Temple's bound with a proved gap for a 12-site piece of the triangular lattice in the Hubbard model

The sites, with one orbital each, lie on a triangular grid:

 1   2   3
       4   5   6   7
         8   9  10  11
          12

The 20 nearest-neighbour bonds are 1–2–…–7, 8–9–10–11, 2–4, 3–5, 4–8, 5–8, 5–9, 6–9, 6–10, 7–10, 7–11, 8–12 and 9–12. The Hamiltonian is H = −t Σ hᵢⱼ + U Σ nᵢ↑nᵢ↓, where hᵢⱼ = Σσ (c†ᵢσ cⱼσ + h.c.) hops along a bond. Here t = −1 and U = 3, so energies are in units of |t|.

With four electrons and total spin 0, this finite lattice model has 1,716 multiplets, with energies E₀ ≤ E₁ ≤ …. We bound E₀ from both sides, using only products of the Hamiltonian with vectors.

Bounds are rounded outwards: lower ones (including Temple's ρ) down, and upper ones (the mean energies) up. Differences and percentages come from the printed numbers.

Temple's inequality says that a state with mean energy m and variance σ² gives E₀ ≥ m − σ²/(ρ − m), provided that m < ρ ≤ E₁. It follows from ⟨(H − E₀)(H − ρ)⟩ ≥ 0. A Ritz value for E₁ is an upper bound, so it can't serve as ρ. But the repulsion is positive, so no level Eⱼ falls as U grows, and at U = 0 all are known. The one-electron levels are −2.1789, −1.9392, −1.6488, −1.4738, −0.8433, −0.6864, −0.4468, 0.3635, 0.6515, 1.7319, 2.6307 and 3.8397. Listing their occupations from the lowest up, the free singlets begin:

level | occupations | energy
E₀ | 22 | −8.2362
E₁ | 211 | −7.9458
E₂ | 2101 | −7.7708
E₃ | 121 | −7.7061
E₄ | 202 | −7.6554
E₅ | 1201 | −7.5311
E₆ | 2011 | −7.4804
E₇ | 112 | −7.4157
E₈ | 2002 | −7.3054
E₉–E₁₀ | 1111 | −7.2407
E₁₁ | 022 | −7.1760
E₁₂ | 21001 | −7.1403
E₁₃ | 1102 | −7.0657

The free E₁ gives ρ = −7.946, but at U = 3 the best trial state has m = −7.5334578, which is above it. So start from E₁₃ ≥ −7.066 and raise U in steps, with the start and the steps planned from the numerical low spectrum up to the final U. Eⱼ ≥ x means that at most j levels lie below x, so finding i of them in a window under x leaves at most j − i below the window, there and at all larger U. Residuals verify each value to 10⁻⁴ (0.08 s in all, without the planning).

U | known | eigenvalues found below that | conclusion
0.15 | E₁₃ ≥ −7.066 | −7.0788, −7.0978, −7.1711, −7.1927, −7.2389 | E₈ ≥ −7.239
0.45 | E₈ ≥ −7.239 | −7.2455, −7.3174, −7.3542 | E₅ ≥ −7.355
0.85 | E₅ ≥ −7.355 | −7.3604, −7.3744 | E₃ ≥ −7.375
1.15 | E₃ ≥ −7.375 | −7.3898 | E₂ ≥ −7.390
1.55 | E₂ ≥ −7.390 | −7.3950 | E₁ ≥ −7.396

So ρ = −7.396 is valid at U = 3, whereas such a chain from E₁₁ or E₁₂ is estimated to end near −7.44 or −7.46. The trial states are Lanczos vectors grown from the free ground singlet, which has Σ⟨nᵢ↑nᵢ↓⟩ = 0.0005 + 0.0112 + 0.0162 + 0.0282 + 0.1230 + 0.0646 + 0.0151 + 0.0682 + 0.1231 + 0.0236 + 0.0019 + 0.0016 = 0.4772, and so m ≈ −8.2362 + 3×0.4772. The tridiagonal matrix begins with −6.80, −0.43, 1.83, 3.23, 4.54 on its diagonal and 1.74, 3.78, 5.21, 5.78 beside it. Lehmann's bound is Temple's for the vector of the same Krylov space that makes it highest. Widths are shares of the 0.729 that m gains in all.

Lanczos steps | m ≥ E₀ | σ² | ρ − m | Temple | width | Lehmann | width
0 | −6.804 | 3.02 | −0.592 | no bound | – | no bound | –
1 | −7.248 | 0.874 | −0.148 | no bound | – | no bound | –
2 | −7.366 | 0.427 | −0.030 | no bound | – | no bound | –
3 | −7.4266 | 0.275 | 0.0306 | −16.5 | 1245% | −14.0 | 902%
4 | −7.4633 | 0.170 | 0.0673 | −9.99 | 347% | −8.87 | 193%
6 | −7.507 | 0.0759 | 0.111 | −8.20 | 95% | −7.80 | 40%
8 | −7.5242 | 0.0245 | 0.1282 | −7.72 | 27% | −7.605 | 11%
10 | −7.5303 | 0.00897 | 0.1343 | −7.598 | 9.3% | −7.557 | 3.7%
12 | −7.5325 | 0.00262 | 0.1365 | −7.552 | 2.7% | −7.5407 | 1.1%
15 | −7.533237 | 0.000531 | 0.137237 | −7.5372 | 0.54% | −7.5348 | 0.21%
20 | −7.533438 | 0.000060 | 0.137438 | −7.53388 | 0.061% | −7.53358 | 0.019%
25 | −7.5334578 | 0.00000405 | 0.1374578 | −7.533488 | 0.0041% | −7.533469 | 0.0015%

Taking E₀ ≈ −7.5334578, after eight steps the upper bound is off by 0.0093 and Temple's by 0.19. The inequality allows the admixed states to sit at ρ, 0.137 above E₀, while their typical excitation energy σ²/(m − E₀) is 0.0245/0.0093 ≈ 2.6. The numerical E₁ ≈ −7.158 in place of ρ would narrow Temple's last bracket by a factor of 2.73. Temple's last bound is −7.533488, and Lehmann's best gives −7.533469 ≤ E₀ ≤ −7.5334578. This singlet is nondegenerate, with the next at least 0.1374578 higher.